A quantum Hall bilayer at total filling 2/5 of graphene's N = 1 Landau level, with bare Coulomb repulsion

Spin-polarized electrons, half in each of two infinite planes, are confined to graphene's N = 1 Landau level, at total filling ν = 2/5, with no tunnelling. Lengths are in magnetic lengths ℓ, and energies in e²/ℓ. The pair potential is v(r) = 1/r, with transform v̂(k) = 2π/k. The level's form factor is F = 1 − (1/4)x, with x = k². Between the layers it is v_o = v(√(r² + d²)), for separations d = 0.5, 1.5 and 3. We bound ε, the least interaction energy per particle less the uniform mean field, in this projected model.

Bounds are rounded outwards: lower ones and their terms down, and upper ones (the trial states' energies) up. Gaps and percentages come from the printed numbers.

A particle has on average aₘ ≥ 0 partners of relative angular momentum m in its own layer, and bₘ ≥ 0 in the other. The guiding centres Rⱼ have three nonnegative structure factors s = ⟨|Σⱼσⱼ exp(ik·Rⱼ)|²⟩/N, averaged over angles. In s₊, σ = 1 and the mean density's peak is removed; in s₋, σ = ±1 by layer; and in sₓ, σ flips the layer. With [f] = ∫s f exp(−x/2) dx, x = k² and Laguerre's Lₘ(x),

aₘ = 2/5 − 2(−1)ᵐ + ([Lₘ]₊ + [Lₘ]₋)/2, bₘ = 2/5 + ([Lₘ]₊ − [Lₘ]₋)/2, [Lₘ]ₓ = (−1)ᵐ(2 − bₘ).

The last relation holds because swapping a pair's labels is, by the statistics, swapping its positions. Likewise aₘ = 0 for even m. With U_± = F²(v̂ ± v̂_o)/(8π), ε = ε₀ + ([U₊]₊ + [U₋]₋)/2, where ε₀ = −½∫(U₊ + U₋) exp(−x/2) dx = −0.43083, rounded down. Since s ≥ 0, any W ≤ U has [W] ≤ [U], and any Y ≥ 0 has [Y] ≥ 0. A certificate is a W whose moment the constraints bound from below. Interval arithmetic proves each inequality for all x > 0.

d = 0.5.
W₊ = 0.1213L₀ + 0.05035L₁ + 0.02035L₂ + 0.0022L₃ = 0.1942 − 0.09765x + 0.02695x²/2 − 0.0022x³/6 ≤ U₊
W₋ = 0.0631L₀ + 0.02805L₁ + 0.01315L₂ + 0.0021L₃ = 0.1064 − 0.06065x + 0.01945x²/2 − 0.0021x³/6 ≤ U₋
Y = 0.0002L₀ − 0.0001L₁ + 0.0001L₂ − 0.0001L₃ = 0.0001 + 0.0002x − 0.0002x²/2 + 0.0001x³/6 ≥ 0

x | 0.5 | 1.2 | 2 | 3.1 | 4 | 6.8 | 12.9
U₊ | 0.4608 | 0.1765 | 0.0660 | 0.0102 | 0 | 0.0597 | 0.4018
W₊ | 0.1487 | 0.0958 | 0.0499 | 0.0101 | −0.0043 | 0.0380 | 0.3898
U₋ | 0.0806 | 0.0472 | 0.0224 | 0.0042 | 0 | 0.0342 | 0.2874
W₋ | 0.0785 | 0.0470 | 0.0212 | 0.0014 | −0.0030 | 0.0336 | 0.1910
Y | 0.0002 | 0.0002 | 0.0002 | 0.0003 | 0.0004 | 0.0021 | 0.0218

So [W₊]₊ + [W₋]₋ − [Y]ₓ = 0.2694 − 0.3884ν + 0.0584b₀ + 0.0784a₁ + 0.0224b₁ + 0.0073b₂ + 0.0043a₃ + 0.0002b₃, and ε ≥ −0.4309 + 0.0570 = −0.3739.

d = 1.5.
W₊ = 0.1332L₀ + 0.0588L₁ + 0.02535L₂ + 0.00515L₃ = 0.2225 − 0.12495x + 0.0408x²/2 − 0.00515x³/6 ≤ U₊
W₋ = 0.1215L₀ + 0.0575L₁ + 0.02535L₂ + 0.00515L₃ = 0.2095 − 0.12365x + 0.0408x²/2 − 0.00515x³/6 ≤ U₋
Y = 0.0001L₀ ≥ 0

x | 0.5 | 1 | 1.5 | 2.4 | 3.5 | 7.7 | 8 | 15
U₊ | 0.3644 | 0.1720 | 0.0924 | 0.0283 | 0.0022 | 0.0783 | 0.0897 | 0.4896
W₊ | 0.1650 | 0.1171 | 0.0781 | 0.0283 | −0.0017 | 0.0780 | 0.0890 | 0.0414
U₋ | 0.1770 | 0.1092 | 0.0670 | 0.0233 | 0.0020 | 0.0759 | 0.0871 | 0.4867
W₋ | 0.1527 | 0.1054 | 0.0670 | 0.0184 | −0.0102 | 0.0751 | 0.0864 | 0.0479
Y | 0.0001 | 0.0001 | 0.0001 | 0.0001 | 0.0001 | 0.0001 | 0.0001 | 0.0001

So [W₊]₊ + [W₋]₋ − [Y]ₓ = 0.3574 − 0.445ν + 0.0118b₀ + 0.1163a₁ + 0.0013b₁ + 0.0103a₃, and ε ≥ −0.43083 + 0.08970 = −0.34113.

d = 3.
W₊ = 0.1415L₀ + 0.067L₁ + 0.029L₂ + 0.007L₃ = 0.2445 − 0.146x + 0.05x²/2 − 0.007x³/6 ≤ U₊
W₋ = 0.1405L₀ + 0.067L₁ + 0.029L₂ + 0.007L₃ = 0.2435 − 0.146x + 0.05x²/2 − 0.007x³/6 ≤ U₋
Y = 0.001L₀ ≥ 0

x | 0.5 | 1 | 1.7 | 1.9 | 3.7 | 7.6 | 10 | 15
U₊ | 0.3031 | 0.1476 | 0.0647 | 0.0508 | 0.0007 | 0.0735 | 0.1779 | 0.4882
W₊ | 0.1776 | 0.1223 | 0.0628 | 0.0493 | −0.0125 | 0.0668 | 0.1178 | −0.2580
U₋ | 0.2382 | 0.1336 | 0.0621 | 0.0492 | 0.0007 | 0.0734 | 0.1779 | 0.4882
W₋ | 0.1766 | 0.1213 | 0.0618 | 0.0483 | −0.0135 | 0.0658 | 0.1168 | −0.2590
Y | 0.0010 | 0.0010 | 0.0010 | 0.0010 | 0.0010 | 0.0010 | 0.0010 | 0.0010

So [W₊]₊ + [W₋]₋ − [Y]ₓ = 0.382 − 0.489ν + 0.002b₀ + 0.134a₁ + 0.014a₃, and ε ≥ −0.43083 + 0.09320 = −0.33763.

Upper bounds come from Hartree–Fock states. In a coherent one every electron is in the layers' even superposition, and in a staggered one each layer has its own shifted copy of the pattern.

State | d = 0.5 | d = 1.5 | d = 3
coherent uniform occupation | −0.152 | −0.1304 | −0.1145
coherent stripes | −0.300 (period 4.3) | −0.2610 (period 4.3) | −0.2296 (period 4.3)
coherent triangular Wigner crystal | −0.320 | −0.2781 | −0.2445
coherent triangular crystal of 2-particle bubbles | −0.300 | −0.2629 | −0.2310
coherent triangular crystal of 3-particle bubbles | −0.270 | −0.2398 | −0.2119
staggered stripes | −0.293 (period 7.6) | −0.2674 (period 5.5) | −0.2632 (period 5.1)
staggered triangular Wigner crystal | −0.318 | −0.3095 | −0.3063
staggered square Wigner crystal | −0.328 | −0.3112 | −0.3042
staggered square crystal of 2-particle bubbles | −0.285 | −0.2437 | −0.2198

Optimized lower bounds follow, first from the pair constraints up to a given m, and last with one group of them left out.

Constraints | d = 0.5 | d = 1.5 | d = 3 | Time
s ≥ 0 alone | −0.431 | −0.4309 | −0.4309 | –
m ≤ 1 | −0.406 | −0.3965 | −0.3954 | 0.08 s
m ≤ 3 | −0.373 | −0.3410 | −0.3344 | 0.1 s
m ≤ 5 | −0.373 | −0.3367 | −0.3260 | 0.2 s
m ≤ 7 | −0.373 | −0.3367 | −0.3249 | 0.2 s
m ≤ 11 | −0.372 | −0.3365 | −0.3248 | 0.3 s
m ≤ 15 | −0.372 | −0.3364 | −0.3247 | 0.5 s
m ≤ 19 | −0.372 | −0.3363 | −0.3246 | 0.5 s
m ≤ 19 without the statistics' zeros | −0.372 | −0.3363 | −0.3247 | –
m ≤ 18 without aₘ ≥ 0 | −0.425 | −0.4239 | −0.4238 | –
m ≤ 19 without bₘ ≥ 0 | −0.379 | −0.3389 | −0.3255 | –
m ≤ 19 without sₓ ≥ 0 | −0.372 | −0.3363 | −0.3246 | –

With gaps relative to the best trial energy:
At d = 0.5, −0.372 ≤ ε ≤ −0.328 (13%).
At d = 1.5, −0.3363 ≤ ε ≤ −0.3112 (8.1%).
At d = 3, −0.3246 ≤ ε ≤ −0.3063 (6.0%).

The first amplitudes at the relaxations' optima are uncertified, and 0 means under 0.0005.

m | 0 | 1 | 2 | 3 | 4 | 5 | 6 | 7
pseudopotential Vₘ in a layer | 0.706 | 0.492 | 0.376 | 0.293 | 0.252 | 0.225 | 0.205 | 0.189
d = 0.5, Vₘ across | 0.573 | 0.432 | 0.345 | 0.286 | 0.249 | 0.223 | 0.203 | 0.188
d = 0.5, aₘ | 0 | 0 | 0 | 0 | 0 | 1.93 | 0 | 0
d = 0.5, bₘ | 0 | 0 | 0 | 0.86 | 3.39 | 0 | 0 | 0
d = 1.5, Vₘ across | 0.404 | 0.337 | 0.289 | 0.255 | 0.229 | 0.209 | 0.193 | 0.180
d = 1.5, aₘ | 0 | 0 | 0 | 0 | 0 | 0 | 0 | 2.72
d = 1.5, bₘ | 0 | 0 | 0 | 2.14 | 1.87 | 0 | 0 | 0
d = 3, Vₘ across | 0.269 | 0.243 | 0.222 | 0.205 | 0.191 | 0.180 | 0.170 | 0.161
d = 3, aₘ | 0 | 0 | 0 | 0 | 0 | 0 | 0 | 1.08
d = 3, bₘ | 0 | 0 | 0.35 | 2.96 | 0 | 0 | 0 | 0